Which types of cubic operator raise the lower bound

Example 1: MgN at 1.58 Å (doublet), in cc-pVDZ

MgN, with its nuclei 1.58 Å apart along z. We keep 7 electrons in 26 localized ROHF/cc-pVDZ orbitals of the doublet, and freeze 12 core electrons. Filled in Hartree–Fock: 1 = σ(Mg–N), 2 = πx(Mg–N), 3 = σ′(Mg–N). Half filled: 4 = py(N). Empty: 5 = py(Mg), 6 = σ*(Mg–N), 7 = πx*(Mg–N), 8 = σ*′(Mg–N). Outer (empty, and beyond the valence shells): 9–17 = s, px, py, pz, dxy, dyz, dz², dxz, dx²−y² on Mg; 18–26 = s, px, py, pz, dxy, dyz, dz², dxz, dx²−y² on N.

H is the Hamiltonian in these orbitals, defined by its integrals rounded to doubles, and E₀ is its lowest doublet energy, in this finite basis and not the continuum. Energies are in millihartree, measured from the Hartree–Fock energy, rounded to −253.82294 hartree. Hartree–Fock means the solution that our iterations reach, which need not be the lowest. Bounds are proved, rounding errors included, and other numbers are only computed. The bounds are rounded outwards, and the windows between them come from the printed numbers, as do percentages. A solve can stop short of its optimum, usually by under 0.1 millihartree, so two solves of the same program can differ slightly.

A lower bound L comes from a semidefinite program that writes H − L as a sum of squares, plus terms that vanish at this electron number and spin. The P, Q and G conditions supply the squares O†O in which O is a sum of terms a_p a_q (P), of terms a†_p a†_q (Q), or of terms a†_p a_q and a constant (G). The T2′ condition supplies (C + u)†(C + u) + (C + v)(C + v)†, whose three-body parts cancel. Here C is a sum of cubic terms a†_p a_q a_r, and u and v are sums of single annihilators. We take the state with S_z = S, and use the terms of T2′ that change S_z by ½. The dual program minimizes the energy over one- and two-electron density matrices that give the vanishing terms a zero mean and no allowed square a negative one. No real state need have these relaxed density matrices. A square's mean is a quadratic form in its coefficients, so each condition says that this form's matrix has no negative eigenvalue. To write it, we normal-order the terms with respect to Hartree–Fock, and count distinct products of spin-orbital operators as orthonormal.

An upper bound comes from a trial state, for which we try two or more choices of orbitals and starting point, suggested by a rough solve with T2′, and keep the most promising. Apart from the bound, we compute the state's second-order perturbation correction, from a random sample of its terms if there are too many to sum.

A selected-CI trial state of about 500,000 determinants in natural orbitals gives E₀ ≤ −229.1, and second-order perturbation theory would lower its energy by 0.04. P, Q and G give E₀ ≥ −279.1, so the window between the bounds is 50.0 wide.

The whole T2′ matrix has rows for 26³ = 17576 index triples pqr. It gives E₀ ≥ −233.1, a window of 4.0. We now build it up by type, with u and v ranging over all orbitals. We sort the orbitals into classes: c = 3, 8 (most correlated, with an occupation in the trial state more than 0.3 from Hartree–Fock's); f = 1, 2 (other filled); h = 4 (half filled); e = 5–7 (other empty valence); o = 9–26 (outer). A pattern such as o†co stands for the terms a†_p a_q a_r with p in o, one of q and r in c and the other in o, and ∗ is any orbital. Each round tries adding each of several patterns, and keeps the one that gains most per new triple. We stop after 11 rounds, or sooner if we have 94% of the whole matrix's gain or fewer than three candidates.

Before trying a change, we find the lowest and the fifth-lowest eigenvalue of the enlarged T2′ matrix at the present relaxed density matrices, in thousandths. A negative eigenvalue is a violation, and any above −0.05 is shown as 0.

We consider the patterns with at most one ∗. A round's candidates are those that hold under 45% of all triples and would add something, counting as one any that would add the same triples. If that makes 20 or more, we cut them down to those that would add at least 10% to our triples, or at least 2% of all triples. If there are more than twelve candidates, we make a quick estimate of the lowest eigenvalue with each, and try the seven with the lowest ratio of that to (new triples)^0.6, and four others at random.

Round 1. We try 11 of the 113 candidates.
pattern | new triples | lowest eigenvalue | fifth
c†fh | 8 | −3.9 | 0
c†f∗ | 200 | −11.1 | 0
c†h∗ | 102 | −7.7 | 0
c†e∗ | 294 | −0.9 | 0
f†c∗ | 200 | −2.5 | 0
h†cc | 4 | 0 | 0
e†ch | 12 | 0 | 0
o†fh | 72 | 0 | 0
∗†ff | 104 | −0.6 | 0
∗†fh | 104 | −6.0 | 0
∗†fe | 312 | 0 | 0
Gains (here and below, from the unrounded bounds), largest first: c†f∗ 0.06, ∗†ff 0.04, c†h∗ 0.01, c†fh 0.00, c†e∗ 0.00, f†c∗ 0.00, h†cc 0.00, e†ch 0.00, o†fh 0.00, ∗†fh 0.00, ∗†fe 0.00.
We add ∗†ff, which makes 104 triples and gives E₀ ≥ −279.1, a window of 50.0.

Round 2, with ∗†ff. We try 11 of the 91 candidates.
pattern | new triples | lowest eigenvalue | fifth
c†cf | 16 | −0.8 | 0
c†f∗ | 192 | −11.4 | −0.3
c†h∗ | 102 | −7.8 | 0
f†cf | 16 | −1.6 | 0
f†ce | 24 | −0.1 | 0
f†c∗ | 200 | −3.9 | −0.7
h†h∗ | 51 | −1.0 | 0
e†cf | 24 | −0.2 | 0
∗†cf | 208 | −3.5 | −1.3
∗†fh | 104 | −6.0 | −0.9
∗†fe | 312 | −1.3 | −0.3
Gains, largest first: ∗†cf 1.7, ∗†fh 1.4, f†c∗ 0.32, c†f∗ 0.26, f†cf 0.18, h†h∗ 0.16, ∗†fe 0.16, c†cf 0.15, c†h∗ 0.02, f†ce 0.01, e†cf 0.01.
We add ∗†fh, which makes 208 triples and gives E₀ ≥ −277.7, a window of 48.6.

Round 3, with ∗†ff and ∗†fh. We try 11 of the 76 candidates.
pattern | new triples | lowest eigenvalue | fifth
c†c∗ | 200 | −5.3 | −1.4
c†fe | 24 | −5.5 | 0
c†f∗ | 184 | −6.7 | −1.1
c†h∗ | 94 | −3.2 | 0
c†e∗ | 294 | −8.7 | −0.9
c†oo | 648 | −0.2 | 0
f†f∗ | 184 | −2.5 | −0.2
e†o∗ | 1836 | −0.5 | −0.3
∗†cf | 208 | −6.5 | −2.4
∗†fe | 312 | −5.8 | −0.4
∗†ee | 234 | −0.8 | −0.3
Gains, largest first: ∗†cf 5.0, c†c∗ 0.79, f†f∗ 0.55, c†f∗ 0.47, ∗†ee 0.43, ∗†fe 0.41, e†o∗ 0.22, c†e∗ 0.12, c†fe 0.05, c†h∗ 0.04, c†oo 0.01.
We add ∗†cf, which makes 416 triples and gives E₀ ≥ −272.7, a window of 43.6.

Round 4, with ∗†ff, ∗†fh and ∗†cf. We try 11 of the 64 candidates.
pattern | new triples | lowest eigenvalue | fifth
c†f∗ | 168 | −7.5 | −0.5
c†h∗ | 94 | −4.2 | −0.2
c†e∗ | 294 | −8.3 | −2.2
f†c∗ | 184 | −7.3 | −1.7
f†e∗ | 294 | −7.1 | −0.9
o†f∗ | 1512 | −2.2 | −1.2
o†h∗ | 846 | −2.3 | −1.8
o†e∗ | 2646 | −1.9 | −1.5
o†oo | 5832 | −1.4 | −1.0
∗†ch | 104 | −7.9 | −1.4
∗†ce | 312 | −7.2 | −2.7
Gains, largest first: o†h∗ 7.5, o†oo 5.4, o†e∗ 4.0, ∗†ch 3.6, o†f∗ 1.9, ∗†ce 1.5, c†e∗ 0.70, f†c∗ 0.55, c†f∗ 0.41, f†e∗ 0.37, c†h∗ 0.28.
We add ∗†ch, which makes 520 triples and gives E₀ ≥ −269.1, a window of 40.0.

Round 5, with ∗†ff, ∗†fh, ∗†cf and ∗†ch. We try 11 of the 61 candidates.
pattern | new triples | lowest eigenvalue | fifth
c†c∗ | 176 | −16.1 | −2.3
c†f∗ | 168 | −3.8 | −0.6
c†h∗ | 86 | −4.4 | −0.2
f†c∗ | 176 | −3.8 | −1.2
f†fo | 144 | −0.4 | −0.1
f†e∗ | 294 | −3.5 | −1.0
h†oo | 324 | −0.1 | 0
e†co | 216 | −0.8 | −0.4
e†h∗ | 129 | −5.1 | −0.9
∗†cc | 104 | −15.9 | −3.0
∗†he | 156 | −4.9 | −1.4
Gains, largest first: ∗†cc 4.8, ∗†he 2.0, c†c∗ 1.7, e†h∗ 0.88, c†f∗ 0.46, f†c∗ 0.44, f†e∗ 0.43, e†co 0.33, f†fo 0.29, c†h∗ 0.14, h†oo 0.02.
We add ∗†cc, which makes 624 triples and gives E₀ ≥ −264.3, a window of 35.2.

Round 6, with ∗†ff, ∗†fh, ∗†cf, ∗†ch and ∗†cc. We try 11 of the 59 candidates.
pattern | new triples | lowest eigenvalue | fifth
c†ho | 72 | −0.3 | −0.1
c†h∗ | 86 | −0.8 | −0.2
f†h∗ | 86 | −2.1 | −0.3
f†eo | 216 | −0.7 | −0.1
h†oo | 324 | −0.3 | −0.1
e†c∗ | 252 | −3.0 | −1.4
e†h∗ | 129 | −6.6 | −0.8
e†e∗ | 441 | −5.7 | −1.9
∗†ce | 312 | −4.2 | −2.1
∗†fe | 312 | −3.3 | −1.6
∗†he | 156 | −5.9 | −1.1
Gains, largest first: ∗†he 2.6, e†e∗ 2.1, ∗†fe 2.0, ∗†ce 1.8, e†h∗ 1.5, e†c∗ 0.66, c†h∗ 0.21, f†h∗ 0.20, c†ho 0.13, f†eo 0.05, h†oo 0.04.
We add ∗†he, which makes 780 triples and gives E₀ ≥ −261.8, a window of 32.7.

Round 7, with ∗†ff, ∗†fh, ∗†cf, ∗†ch, ∗†cc and ∗†he. We try 11 of the 51 candidates.
pattern | new triples | lowest eigenvalue | fifth
c†c∗ | 168 | −2.3 | −0.9
c†e∗ | 282 | −2.2 | −1.0
f†co | 144 | −1.9 | −0.2
f†c∗ | 168 | −2.1 | −0.5
h†c∗ | 84 | −1.1 | −0.2
h†oo | 324 | −0.3 | −0.1
e†c∗ | 252 | −3.2 | −1.7
e†ho | 108 | −0.6 | −0.2
e†h∗ | 111 | −2.9 | −0.6
∗†ce | 312 | −4.5 | −2.2
∗†fe | 312 | −2.9 | −1.6
Gains, largest first: ∗†fe 2.2, ∗†ce 1.9, c†c∗ 1.2, e†h∗ 0.94, c†e∗ 0.81, e†c∗ 0.78, f†c∗ 0.34, h†c∗ 0.21, f†co 0.19, e†ho 0.15, h†oo 0.05.
We add e†h∗, which makes 891 triples and gives E₀ ≥ −260.8, a window of 31.7.

Round 8, with ∗†ff, ∗†fh, ∗†cf, ∗†ch, ∗†cc, ∗†he and e†h∗. We try 11 of the 47 candidates.
pattern | new triples | lowest eigenvalue | fifth
c†c∗ | 168 | −2.3 | −0.9
c†fo | 144 | −0.7 | −0.3
f†co | 144 | −1.8 | −0.2
f†c∗ | 168 | −2.1 | −0.5
f†o∗ | 1224 | −5.9 | −1.7
h†e∗ | 141 | −0.8 | −0.4
e†c∗ | 252 | −3.6 | −1.1
e†e∗ | 423 | −3.5 | −1.2
o†e∗ | 2538 | −2.2 | −1.7
∗†ce | 312 | −4.7 | −2.6
∗†fe | 312 | −3.0 | −1.7
Gains, largest first: o†e∗ 4.1, ∗†fe 2.2, ∗†ce 2.0, f†o∗ 1.6, c†c∗ 1.3, e†e∗ 1.2, e†c∗ 0.85, f†c∗ 0.39, c†fo 0.34, h†e∗ 0.32, f†co 0.20.
We add c†c∗, which makes 1059 triples and gives E₀ ≥ −259.6, a window of 30.5.

Round 9, with ∗†ff, ∗†fh, ∗†cf, ∗†ch, ∗†cc, ∗†he, e†h∗ and c†c∗. We try 11 of the 45 candidates.
pattern | new triples | lowest eigenvalue | fifth
c†f∗ | 168 | −1.7 | −0.7
f†c∗ | 168 | −2.0 | −0.5
f†o∗ | 1224 | −5.6 | −1.2
e†co | 216 | −1.7 | −0.3
e†c∗ | 252 | −3.1 | −0.7
e†e∗ | 423 | −2.9 | −1.3
e†o∗ | 1728 | −2.9 | −1.0
∗†ce | 288 | −4.5 | −1.4
∗†fe | 312 | −2.9 | −1.6
∗†fo | 1872 | −4.3 | −2.0
∗†ee | 234 | −0.9 | −0.5
Gains, largest first: ∗†fo 4.6, ∗†fe 2.4, f†o∗ 1.9, e†o∗ 1.6, ∗†ce 1.6, e†e∗ 1.3, e†c∗ 0.90, ∗†ee 0.80, c†f∗ 0.64, e†co 0.49, f†c∗ 0.47.
We add ∗†fe, which makes 1371 triples and gives E₀ ≥ −257.2, a window of 28.1.

Round 10, with ∗†ff, ∗†fh, ∗†cf, ∗†ch, ∗†cc, ∗†he, e†h∗, c†c∗ and ∗†fe. We try 11 of the 37 candidates.
pattern | new triples | lowest eigenvalue | fifth
f†c∗ | 168 | −1.6 | −0.4
f†o∗ | 1224 | −6.0 | −1.8
h†o∗ | 612 | −3.2 | −0.4
e†c∗ | 252 | −2.6 | −0.9
e†e∗ | 387 | −2.6 | −0.7
e†o∗ | 1728 | −2.4 | −1.0
o†h∗ | 666 | −3.5 | −1.9
o†ee | 162 | −0.7 | −0.4
o†eo | 1944 | −1.4 | −0.9
∗†ce | 288 | −4.2 | −1.5
∗†ho | 828 | −2.7 | −0.9
Gains, largest first: o†h∗ 8.9, f†o∗ 2.4, ∗†ho 2.4, ∗†ce 1.9, e†o∗ 1.8, h†o∗ 1.6, o†eo 1.6, e†c∗ 1.1, e†e∗ 0.84, f†c∗ 0.54, o†ee 0.43.
We add o†h∗, which makes 2037 triples and gives E₀ ≥ −248.3, a window of 19.2.

Round 11, with ∗†ff, ∗†fh, ∗†cf, ∗†ch, ∗†cc, ∗†he, e†h∗, c†c∗, ∗†fe and o†h∗. We try 11 of the 29 candidates.
pattern | new triples | lowest eigenvalue | fifth
c†e∗ | 234 | −0.3 | −0.1
c†o∗ | 1080 | −2.9 | −0.5
f†eo | 216 | −0.3 | −0.1
f†o∗ | 1224 | −5.0 | −1.9
h†o∗ | 612 | −3.2 | −0.2
e†c∗ | 252 | −2.7 | −0.7
e†eo | 324 | −0.2 | −0.1
e†e∗ | 387 | −2.8 | −0.7
o†ce | 216 | −1.6 | −0.7
∗†ce | 288 | −3.9 | −1.5
∗†ee | 234 | −0.7 | −0.3
Gains, largest first: ∗†ce 2.5, f†o∗ 2.4, o†ce 1.7, c†o∗ 1.6, h†o∗ 1.5, e†c∗ 1.2, e†e∗ 0.91, ∗†ee 0.53, c†e∗ 0.25, e†eo 0.22, f†eo 0.19.
We add ∗†ce, which makes 2325 triples and gives E₀ ≥ −245.8, a window of 16.7.

So 13% of the triples gain 33.3 of the possible 46.0, or 72%.

Example 2: BC at 2.90 Å (quartet), in cc-pVDZ

The definitions and methods carry over from above, with every symbol now referring to this example.

BC, with its nuclei 2.90 Å apart along z. We keep 7 electrons in 26 localized ROHF/cc-pVDZ orbitals of the quartet, and freeze 4 core electrons. Filled in Hartree–Fock: 1 = s(B), 2 = s(C). Half filled: 3 = pz(B), 4 = px(C), 5 = py(C). Empty: 6 = px(B), 7 = py(B), 8 = pz(C). Outer (empty, and beyond the valence shells): 9–17 = s, px, py, pz, dxy, dyz, dz², dxz, dx²−y² on B; 18–26 = s, px, py, pz, dxy, dyz, dz², dxz, dx²−y² on C.

H is the Hamiltonian in these orbitals, defined by its integrals rounded to doubles, and E₀ is its lowest quartet energy, in this finite basis and not the continuum. Energies are in millihartree, measured from the Hartree–Fock energy, rounded to −62.21587 hartree.

A selected-CI trial state of about 1 million determinants in localized orbitals gives E₀ ≤ −154.6, and second-order perturbation theory would lower its energy by less than 0.01. P, Q and G give E₀ ≥ −180.6, so the window between the bounds is 26.0 wide.

The whole T2′ matrix has rows for 26³ = 17576 index triples pqr. It gives E₀ ≥ −157.6, a window of 3.0. We now build it up by type, with u and v ranging over all orbitals. We sort the orbitals into classes: f = 1, 2 (filled); h = 3–5 (half filled); e = 6–8 (empty valence); o = 9–26 (outer). A pattern such as o†fo stands for the terms a†_p a_q a_r with p in o, one of q and r in f and the other in o, and ∗ is any orbital. Each round tries adding each of several patterns, and keeps the one that gains most.

We consider the patterns with at most one ∗. If there are more than twelve candidates, we make a quick estimate of the lowest eigenvalue with each, and try the seven with the lowest estimates, and four others at random.

Round 1. We try 11 of the 64 candidates.
pattern | new triples | lowest eigenvalue | fifth
f†ho | 216 | 0 | 0
f†e∗ | 294 | −2.4 | 0
h†fe | 36 | −2.3 | 0
h†f∗ | 300 | −3.4 | 0
h†e∗ | 441 | −4.4 | 0
e†fh | 36 | 0 | 0
e†h∗ | 441 | −1.6 | 0
e†e∗ | 441 | −0.1 | 0
o†eo | 1944 | −0.3 | −0.2
∗†fe | 312 | −3.0 | 0
∗†he | 468 | −1.9 | 0
Gains (here and below, from the unrounded bounds), largest first: o†eo 0.09, f†ho 0.00, f†e∗ 0.00, h†fe 0.00, h†f∗ 0.00, h†e∗ 0.00, e†fh 0.00, e†h∗ 0.00, e†e∗ 0.00, ∗†fe 0.00, ∗†he 0.00.
We add o†eo, which makes 1944 triples and gives E₀ ≥ −180.5, a window of 25.9.

Round 2, with o†eo. We try 11 of the 40 candidates.
pattern | new triples | lowest eigenvalue | fifth
f†f∗ | 200 | −1.9 | −0.1
f†e∗ | 294 | −3.8 | 0
f†o∗ | 1224 | 0 | 0
h†f∗ | 300 | −2.3 | 0
h†ho | 324 | 0 | 0
h†e∗ | 441 | −3.2 | 0
h†oo | 972 | 0 | 0
e†h∗ | 441 | −1.3 | 0
∗†fh | 312 | −0.7 | 0
∗†fe | 312 | −1.8 | −0.3
∗†he | 468 | −2.8 | −0.1
Gains, largest first: h†e∗ 0.00, f†f∗ 0.00, f†e∗ 0.00, f†o∗ 0.00, h†f∗ 0.00, h†ho 0.00, h†oo 0.00, e†h∗ 0.00, ∗†fh 0.00, ∗†fe 0.00, ∗†he 0.00.
We add h†e∗, which makes 2385 triples and gives E₀ ≥ −180.5, a window of 25.9.

Round 3, with o†eo and h†e∗. We try 11 of the 29 candidates.
pattern | new triples | lowest eigenvalue | fifth
f†h∗ | 294 | −5.1 | −1.5
f†e∗ | 294 | −8.2 | −1.1
f†o∗ | 1224 | −0.7 | −0.1
h†f∗ | 264 | −2.6 | −1.2
h†o∗ | 1512 | −1.0 | −0.1
e†f∗ | 300 | −2.7 | −0.8
e†eo | 324 | −0.4 | −0.1
e†e∗ | 441 | −6.7 | −1.8
o†fo | 1296 | −0.5 | −0.3
∗†fh | 312 | −3.9 | −1.5
∗†he | 414 | −4.1 | −1.0
Gains, largest first: e†f∗ 0.26, ∗†fh 0.23, f†e∗ 0.21, h†f∗ 0.16, f†h∗ 0.12, h†o∗ 0.02, f†o∗ 0.01, e†eo 0.01, e†e∗ 0.01, o†fo 0.01, ∗†he 0.01.
We add e†f∗, which makes 2685 triples and gives E₀ ≥ −180.3, a window of 25.7.

Round 4, with o†eo, h†e∗ and e†f∗. We try 11 of the 26 candidates.
pattern | new triples | lowest eigenvalue | fifth
f†h∗ | 294 | −10.0 | −4.0
f†e∗ | 294 | −14.5 | −3.4
h†h∗ | 387 | −4.2 | −1.5
e†h∗ | 405 | −4.1 | −2.5
e†e∗ | 405 | −7.1 | −3.4
e†o∗ | 1620 | −2.2 | −0.5
o†fo | 1296 | −0.8 | −0.5
o†f∗ | 1800 | −4.3 | −1.5
∗†fh | 276 | −4.2 | −2.0
∗†he | 414 | −5.3 | −3.0
∗†eo | 540 | −0.9 | −0.4
Gains, largest first: o†f∗ 1.9, ∗†he 1.0, f†e∗ 0.71, ∗†fh 0.62, e†e∗ 0.50, f†h∗ 0.42, h†h∗ 0.31, o†fo 0.30, e†h∗ 0.29, e†o∗ 0.13, ∗†eo 0.08.
We add o†f∗, which makes 4485 triples and gives E₀ ≥ −178.4, a window of 23.8.

Round 5, with o†eo, h†e∗, e†f∗ and o†f∗. We try 11 of the 17 candidates.
pattern | new triples | lowest eigenvalue | fifth
h†h∗ | 387 | −5.5 | −1.4
h†oo | 972 | −0.3 | −0.1
e†h∗ | 405 | −4.2 | −2.1
e†e∗ | 405 | −6.5 | −3.4
e†oo | 972 | −0.1 | −0.1
e†o∗ | 1620 | −1.0 | −0.2
o†ho | 1944 | −0.7 | −0.5
o†h∗ | 2430 | −3.0 | −1.5
o†e∗ | 486 | −3.2 | −1.1
∗†he | 414 | −5.4 | −3.2
∗†ho | 2808 | −1.5 | −0.8
Gains, largest first: o†h∗ 4.1, ∗†he 2.8, ∗†ho 2.7, o†e∗ 2.5, h†h∗ 2.1, o†ho 1.5, e†e∗ 0.89, e†h∗ 0.77, e†o∗ 0.69, h†oo 0.12, e†oo 0.07.
We add o†h∗, which makes 6915 triples and gives E₀ ≥ −174.4, a window of 19.8.

Round 6, with o†eo, h†e∗, e†f∗, o†f∗ and o†h∗. We try 11 of the 13 candidates.
pattern | new triples | lowest eigenvalue | fifth
f†oo | 648 | −0.2 | −0.1
f†o∗ | 1224 | −0.7 | −0.4
h†h∗ | 387 | −4.6 | −1.6
h†oo | 972 | −0.1 | −0.1
h†o∗ | 1512 | −0.8 | −0.5
e†h∗ | 405 | −2.7 | −1.8
e†e∗ | 405 | −5.4 | −2.9
e†oo | 972 | −0.1 | −0.1
o†oo | 5832 | −0.5 | −0.2
∗†fo | 360 | −0.7 | −0.3
∗†ho | 864 | −0.8 | −0.5
Gains, largest first: h†h∗ 4.4, h†o∗ 1.4, e†e∗ 1.4, ∗†ho 1.4, e†h∗ 1.3, f†o∗ 1.0, ∗†fo 0.76, o†oo 0.57, h†oo 0.19, e†oo 0.10, f†oo 0.08.
We add h†h∗, which makes 7302 triples and gives E₀ ≥ −170.0, a window of 15.4.

Round 7, with o†eo, h†e∗, e†f∗, o†f∗, o†h∗ and h†h∗.
pattern | new triples | lowest eigenvalue | fifth
f†oo | 648 | −0.1 | 0
f†o∗ | 1224 | −0.7 | −0.4
h†oo | 972 | −0.3 | 0
h†o∗ | 1188 | −0.4 | −0.1
e†h∗ | 405 | −3.6 | −2.2
e†e∗ | 405 | −4.9 | −3.3
e†oo | 972 | −0.1 | −0.1
e†o∗ | 1620 | −1.2 | −0.5
o†oo | 5832 | −0.5 | −0.2
∗†fo | 360 | −0.6 | −0.2
∗†ho | 540 | −0.4 | −0.4
∗†eo | 540 | −0.5 | −0.2
Gains, largest first: e†e∗ 1.7, e†h∗ 1.7, e†o∗ 1.1, f†o∗ 1.0, ∗†fo 0.76, ∗†ho 0.66, o†oo 0.63, ∗†eo 0.59, h†o∗ 0.48, h†oo 0.20, e†oo 0.13, f†oo 0.10.
We add e†e∗, which makes 7707 triples and gives E₀ ≥ −168.3, a window of 13.7.

Round 8, with o†eo, h†e∗, e†f∗, o†f∗, o†h∗, h†h∗ and e†e∗.
pattern | new triples | lowest eigenvalue | fifth
f†oo | 648 | −0.1 | 0
f†o∗ | 1224 | −0.7 | −0.3
h†oo | 972 | −0.2 | −0.1
h†o∗ | 1188 | −0.4 | −0.1
e†oo | 972 | −0.1 | 0
e†o∗ | 1296 | −0.5 | −0.2
o†oo | 5832 | −0.6 | −0.2
∗†fo | 360 | −0.6 | −0.2
∗†ho | 540 | −0.4 | −0.3
Gains, largest first: f†o∗ 1.0, ∗†fo 0.77, o†oo 0.75, ∗†ho 0.68, e†o∗ 0.60, h†o∗ 0.50, h†oo 0.22, e†oo 0.13, f†oo 0.11.
We add f†o∗, which makes 8931 triples and gives E₀ ≥ −167.3, a window of 12.7.

Round 9, with o†eo, h†e∗, e†f∗, o†f∗, o†h∗, h†h∗, e†e∗ and f†o∗.
pattern | new triples | lowest eigenvalue | fifth
h†oo | 972 | −0.2 | −0.1
h†o∗ | 1188 | −0.5 | −0.3
e†oo | 972 | −0.1 | −0.1
e†o∗ | 1296 | −0.5 | −0.4
o†oo | 5832 | −0.3 | −0.2
Gains, largest first: h†o∗ 0.79, o†oo 0.78, e†o∗ 0.70, h†oo 0.25, e†oo 0.14.
We add h†o∗, which makes 10119 triples and gives E₀ ≥ −166.5, a window of 11.9.

Round 10, with o†eo, h†e∗, e†f∗, o†f∗, o†h∗, h†h∗, e†e∗, f†o∗ and h†o∗.
pattern | new triples | lowest eigenvalue | fifth
e†oo | 972 | −0.2 | −0.1
e†o∗ | 1296 | −0.7 | −0.5
o†oo | 5832 | −0.3 | −0.2
Gains, largest first: e†o∗ 1.1, o†oo 0.95, e†oo 0.54.
We add e†o∗, which makes 11415 triples and gives E₀ ≥ −165.4, a window of 10.8.

Round 11, with o†eo, h†e∗, e†f∗, o†f∗, o†h∗, h†h∗, e†e∗, f†o∗, h†o∗ and e†o∗. We try 11 of the 16 candidates.
pattern | new triples | lowest eigenvalue | fifth
f†fh | 24 | −5.8 | −0.7
f†f∗ | 56 | −6.3 | −3.4
f†hh | 18 | −3.3 | −2.0
f†he | 36 | −4.4 | −0.6
f†h∗ | 78 | −8.6 | −4.7
f†ee | 18 | −4.7 | −0.1
f†e∗ | 78 | −9.6 | −3.8
o†ee | 162 | −0.9 | −0.6
∗†ff | 20 | −4.3 | −0.9
∗†hh | 45 | −3.5 | −2.1
∗†ee | 180 | −4.9 | −0.9
Gains, largest first: f†h∗ 2.9, f†e∗ 2.6, f†f∗ 2.4, ∗†ee 1.7, f†fh 1.4, ∗†ff 1.2, ∗†hh 1.2, f†ee 0.87, o†ee 0.84, f†hh 0.77, f†he 0.58.
We add f†h∗, which makes 11493 triples and gives E₀ ≥ −162.5, a window of 7.9.

So 65% of the triples gain 18.1 of the possible 23.0, or 79%.

Example 3: H₄⁻ as a flat three-armed star with edges of 1.25 Å (doublet), in cc-pVDZ

The definitions and methods carry over from above, with every symbol now referring to this example.

H₄⁻, as a flat three-armed star (centre last) with edges of 1.25 Å. Its nuclei are fixed at these points, in Å:
H1 0 0 1.25
H2 1.083 0 −0.625
H3 −1.083 0 −0.625
H4 0 0 0
We keep all 5 electrons in 20 localized ROHF/cc-pVDZ orbitals of the doublet. Filled in Hartree–Fock: 1 = σ(H2–H4), 2 = σ(H3–H4). Half filled: 3 = s(H1). Empty: 4 = σ*(H2–H4–H3). Outer (empty, and beyond the valence shells): 5–8 = s, px, py, pz on H1; 9–12 = s, px, py, pz on H2; 13–16 = s, px, py, pz on H3; 17–20 = s, px, py, pz on H4.

H is the Hamiltonian in these orbitals, defined by its integrals rounded to doubles, and E₀ is its lowest doublet energy, in this finite basis and not the continuum. Energies are in millihartree, measured from the Hartree–Fock energy, rounded to −2.01925 hartree.

A selected-CI trial state of about 20,000 determinants in natural orbitals gives E₀ ≤ −85.53, and second-order perturbation theory would lower its energy by less than 0.01. P, Q and G give E₀ ≥ −96.36, so the window between the bounds is 10.83 wide.

The whole T2′ matrix has rows for 20³ = 8000 index triples pqr. It gives E₀ ≥ −86.67, a window of 1.14. We now build it up by type, with u and v ranging over all orbitals. We sort the orbitals into classes: f = 1, 2 (filled); h = 3 (half filled); e = 4 (empty valence); o = 5–20 (outer). A pattern such as o†fo stands for the terms a†_p a_q a_r with p in o, one of q and r in f and the other in o, and ∗ is any orbital. Each round tries adding each of several patterns, and keeps the one that gains most per new triple.

We consider the patterns with at most one ∗. If there are more than twelve candidates, we make a quick estimate of the lowest eigenvalue with each, and try the seven with the lowest ratio of that to (new triples)^0.6, and four others at random.

Round 1. We try 11 of the 63 candidates.
pattern | new triples | lowest eigenvalue | fifth
f†f∗ | 152 | −3.4 | −0.1
f†h∗ | 78 | −3.2 | 0
f†e∗ | 78 | −1.1 | 0
h†f∗ | 76 | −4.6 | 0
h†h∗ | 39 | 0 | 0
h†o∗ | 384 | 0 | 0
e†hh | 1 | 0 | 0
e†e∗ | 39 | 0 | 0
o†eo | 512 | −0.2 | −0.1
∗†fo | 1280 | −0.4 | −0.1
∗†hh | 20 | −2.3 | 0
Gains (here and below, from the unrounded bounds), largest first: h†f∗ 0.09, ∗†fo 0.08, o†eo 0.01, f†f∗ 0.00, f†h∗ 0.00, f†e∗ 0.00, h†h∗ 0.00, h†o∗ 0.00, e†hh 0.00, e†e∗ 0.00, ∗†hh 0.00.
We add h†f∗, which makes 76 triples and gives E₀ ≥ −96.27, a window of 10.74.

Round 2, with h†f∗. We try 11 of the 46 candidates.
pattern | new triples | lowest eigenvalue | fifth
f†ff | 8 | −1.3 | 0
f†fe | 8 | −0.6 | 0
f†f∗ | 152 | −3.5 | −1.2
f†h∗ | 78 | −2.3 | 0
f†e∗ | 78 | −2.1 | 0
h†e∗ | 35 | −1.7 | 0
h†o∗ | 320 | −1.2 | 0
e†ho | 32 | −0.1 | 0
e†e∗ | 39 | −1.3 | 0
∗†hh | 20 | −1.0 | 0
∗†ee | 20 | −1.3 | 0
Gains, largest first: f†f∗ 0.18, f†h∗ 0.07, f†e∗ 0.07, h†o∗ 0.05, e†e∗ 0.05, ∗†ee 0.05, h†e∗ 0.04, ∗†hh 0.03, f†ff 0.02, f†fe 0.02, e†ho 0.00.
We add f†ff, which makes 84 triples and gives E₀ ≥ −96.24, a window of 10.71.

Round 3, with h†f∗ and f†ff. We try 11 of the 43 candidates.
pattern | new triples | lowest eigenvalue | fifth
f†h∗ | 78 | −4.2 | 0
f†eo | 64 | −0.3 | 0
f†e∗ | 78 | −3.8 | −0.2
h†h∗ | 35 | −1.5 | 0
h†e∗ | 35 | −2.0 | 0
e†h∗ | 39 | −1.0 | 0
o†e∗ | 624 | −1.7 | −0.2
∗†ff | 68 | −0.7 | 0
∗†hh | 20 | −1.8 | 0
∗†he | 40 | −3.1 | 0
∗†ee | 20 | −1.5 | 0
Gains, largest first: f†h∗ 0.25, f†e∗ 0.19, o†e∗ 0.19, ∗†he 0.12, ∗†ee 0.06, h†h∗ 0.05, ∗†hh 0.05, h†e∗ 0.04, e†h∗ 0.04, ∗†ff 0.04, f†eo 0.01.
We add f†h∗, which makes 162 triples and gives E₀ ≥ −96.00, a window of 10.47.

Round 4, with h†f∗, f†ff and f†h∗. We try 11 of the 39 candidates.
pattern | new triples | lowest eigenvalue | fifth
f†e∗ | 74 | −3.1 | −1.6
h†h∗ | 35 | −2.5 | 0
h†e∗ | 35 | −2.6 | −0.6
e†fo | 64 | −1.8 | 0
e†h∗ | 39 | −2.4 | −0.1
o†fh | 64 | −1.5 | 0
o†eo | 512 | −1.6 | −0.2
∗†fe | 76 | −3.2 | −1.7
∗†he | 36 | −2.2 | −0.1
∗†ho | 576 | −2.4 | −0.6
∗†ee | 20 | −1.5 | 0
Gains, largest first: ∗†ho 0.31, f†e∗ 0.24, ∗†fe 0.19, h†h∗ 0.17, o†eo 0.15, h†e∗ 0.14, ∗†he 0.11, e†h∗ 0.10, ∗†ee 0.07, e†fo 0.04, o†fh 0.04.
We add h†h∗, which makes 197 triples and gives E₀ ≥ −95.83, a window of 10.30.

Round 5, with h†f∗, f†ff, f†h∗ and h†h∗. We try 11 of the 36 candidates.
pattern | new triples | lowest eigenvalue | fifth
f†e∗ | 74 | −3.5 | −0.4
h†e∗ | 33 | −1.8 | −0.1
e†fo | 64 | −1.1 | 0
e†f∗ | 76 | −3.4 | −0.8
e†h∗ | 39 | −2.1 | −0.2
e†eo | 32 | −0.3 | 0
o†fh | 64 | −0.5 | 0
o†fe | 64 | −1.0 | 0
∗†ff | 68 | −5.0 | −0.3
∗†fe | 76 | −3.6 | −0.5
∗†ee | 20 | −1.3 | 0
Gains, largest first: ∗†ff 0.38, f†e∗ 0.33, ∗†fe 0.31, e†f∗ 0.29, e†h∗ 0.13, e†fo 0.10, o†fe 0.10, ∗†ee 0.10, h†e∗ 0.06, o†fh 0.05, e†eo 0.03.
We add ∗†ff, which makes 265 triples and gives E₀ ≥ −95.44, a window of 9.91.

Round 6, with h†f∗, f†ff, f†h∗, h†h∗ and ∗†ff. We try 11 of the 33 candidates.
pattern | new triples | lowest eigenvalue | fifth
f†f∗ | 136 | −3.8 | −1.3
f†e∗ | 74 | −3.3 | −1.1
h†e∗ | 33 | −1.1 | −0.1
h†oo | 256 | −1.7 | 0
e†f∗ | 72 | −1.8 | −0.4
e†h∗ | 39 | −2.2 | −0.4
e†o∗ | 384 | −2.4 | −0.4
o†fh | 64 | −1.5 | −0.6
o†h∗ | 624 | −2.2 | −1.1
∗†fh | 68 | −2.3 | −0.9
∗†fe | 76 | −3.3 | −1.2
Gains, largest first: o†h∗ 1.7, ∗†fh 0.78, ∗†fe 0.75, o†fh 0.58, f†f∗ 0.54, f†e∗ 0.42, e†o∗ 0.37, e†h∗ 0.27, e†f∗ 0.25, h†oo 0.18, h†e∗ 0.06.
We add ∗†fh, which makes 333 triples and gives E₀ ≥ −94.66, a window of 9.13.

Round 7, with h†f∗, f†ff, f†h∗, h†h∗, ∗†ff and ∗†fh. We try 11 of the 26 candidates.
pattern | new triples | lowest eigenvalue | fifth
f†fo | 128 | −2.0 | −0.2
f†f∗ | 136 | −4.8 | −1.3
f†eo | 64 | −1.0 | 0
f†e∗ | 74 | −4.1 | −1.2
e†fo | 64 | −1.2 | −0.1
e†h∗ | 35 | −2.1 | −0.3
e†e∗ | 39 | −0.8 | −0.3
e†o∗ | 384 | −2.5 | −0.3
o†eo | 512 | −1.1 | −0.3
∗†fe | 76 | −3.8 | −1.0
∗†he | 34 | −1.0 | −0.4
Gains, largest first: ∗†fe 1.2, f†f∗ 0.72, f†e∗ 0.56, e†o∗ 0.54, ∗†he 0.51, o†eo 0.46, f†fo 0.29, e†h∗ 0.28, e†e∗ 0.27, e†fo 0.16, f†eo 0.11.
We add ∗†fe, which makes 409 triples and gives E₀ ≥ −93.50, a window of 7.97.

Round 8, with h†f∗, f†ff, f†h∗, h†h∗, ∗†ff, ∗†fh and ∗†fe. We try 11 of the 18 candidates.
pattern | new triples | lowest eigenvalue | fifth
f†fo | 128 | −1.9 | −0.2
f†eo | 64 | −1.2 | −0.1
f†e∗ | 66 | −1.7 | −0.2
f†o∗ | 704 | −6.1 | −2.3
h†oo | 256 | −1.5 | 0
h†o∗ | 288 | −2.0 | −0.1
e†o∗ | 384 | −1.8 | −0.4
o†ho | 512 | −1.4 | −0.5
o†h∗ | 560 | −1.7 | −0.9
∗†fo | 1216 | −3.7 | −1.6
∗†eo | 640 | −1.9 | −0.8
Gains, largest first: o†h∗ 2.0, ∗†fo 1.8, f†o∗ 1.3, o†ho 1.3, ∗†eo 0.89, e†o∗ 0.66, h†o∗ 0.42, f†fo 0.38, h†oo 0.30, f†e∗ 0.24, f†eo 0.21.
We add f†e∗, which makes 475 triples and gives E₀ ≥ −93.26, a window of 7.73.

Round 9, with h†f∗, f†ff, f†h∗, h†h∗, ∗†ff, ∗†fh, ∗†fe and f†e∗. We try 11 of the 16 candidates.
pattern | new triples | lowest eigenvalue | fifth
f†fo | 128 | −2.0 | −0.4
f†oo | 512 | −3.0 | −1.0
f†o∗ | 640 | −5.4 | −2.4
h†oo | 256 | −1.6 | 0
h†o∗ | 288 | −2.2 | −0.1
e†oo | 256 | −0.8 | 0
e†o∗ | 384 | −1.7 | −0.5
o†ho | 512 | −1.6 | −0.5
o†e∗ | 560 | −1.5 | −0.9
∗†fo | 1216 | −3.5 | −1.8
∗†ho | 544 | −2.0 | −0.7
Gains, largest first: ∗†fo 2.2, ∗†ho 1.6, f†o∗ 1.5, o†ho 1.4, o†e∗ 1.3, e†o∗ 0.67, f†oo 0.65, h†o∗ 0.52, f†fo 0.44, h†oo 0.36, e†oo 0.23.
We add f†fo, which makes 603 triples and gives E₀ ≥ −92.82, a window of 7.29.

Round 10, with h†f∗, f†ff, f†h∗, h†h∗, ∗†ff, ∗†fh, ∗†fe, f†e∗ and f†fo. We try 11 of the 14 candidates.
pattern | new triples | lowest eigenvalue | fifth
f†oo | 512 | −3.7 | −1.6
h†oo | 256 | −1.7 | −0.1
h†o∗ | 288 | −2.3 | −0.2
e†fo | 64 | −0.7 | −0.2
e†o∗ | 384 | −1.5 | −0.8
o†fo | 1024 | −2.2 | −1.0
o†h∗ | 560 | −2.0 | −0.8
o†eo | 512 | −1.0 | −0.7
o†e∗ | 560 | −1.4 | −1.0
∗†ho | 544 | −2.0 | −0.8
∗†eo | 576 | −1.3 | −1.1
Gains, largest first: o†h∗ 2.1, o†fo 1.5, ∗†ho 1.5, o†e∗ 1.2, f†oo 1.0, ∗†eo 0.74, e†o∗ 0.59, o†eo 0.56, h†o∗ 0.49, h†oo 0.33, e†fo 0.13.
We add o†h∗, which makes 1163 triples and gives E₀ ≥ −90.74, a window of 5.21.

Round 11, with h†f∗, f†ff, f†h∗, h†h∗, ∗†ff, ∗†fh, ∗†fe, f†e∗, f†fo and o†h∗.
pattern | new triples | lowest eigenvalue | fifth
f†oo | 512 | −2.9 | −0.9
h†oo | 256 | −0.8 | 0
h†o∗ | 288 | −1.3 | −0.1
e†oo | 256 | −0.3 | 0
e†o∗ | 384 | −0.9 | −0.4
o†fo | 1024 | −2.1 | −0.7
o†eo | 512 | −0.7 | −0.3
o†e∗ | 528 | −0.7 | −0.3
∗†fo | 1088 | −2.3 | −0.9
∗†eo | 576 | −1.0 | −0.4
Gains, largest first: ∗†fo 2.2, o†fo 1.9, f†oo 0.99, ∗†eo 0.63, e†o∗ 0.60, o†e∗ 0.53, o†eo 0.46, h†o∗ 0.33, h†oo 0.17, e†oo 0.08.
We add ∗†fo, which makes 2251 triples and gives E₀ ≥ −88.56, a window of 3.03.

So 28% of the triples gain 7.80 of the possible 9.69, or 80%.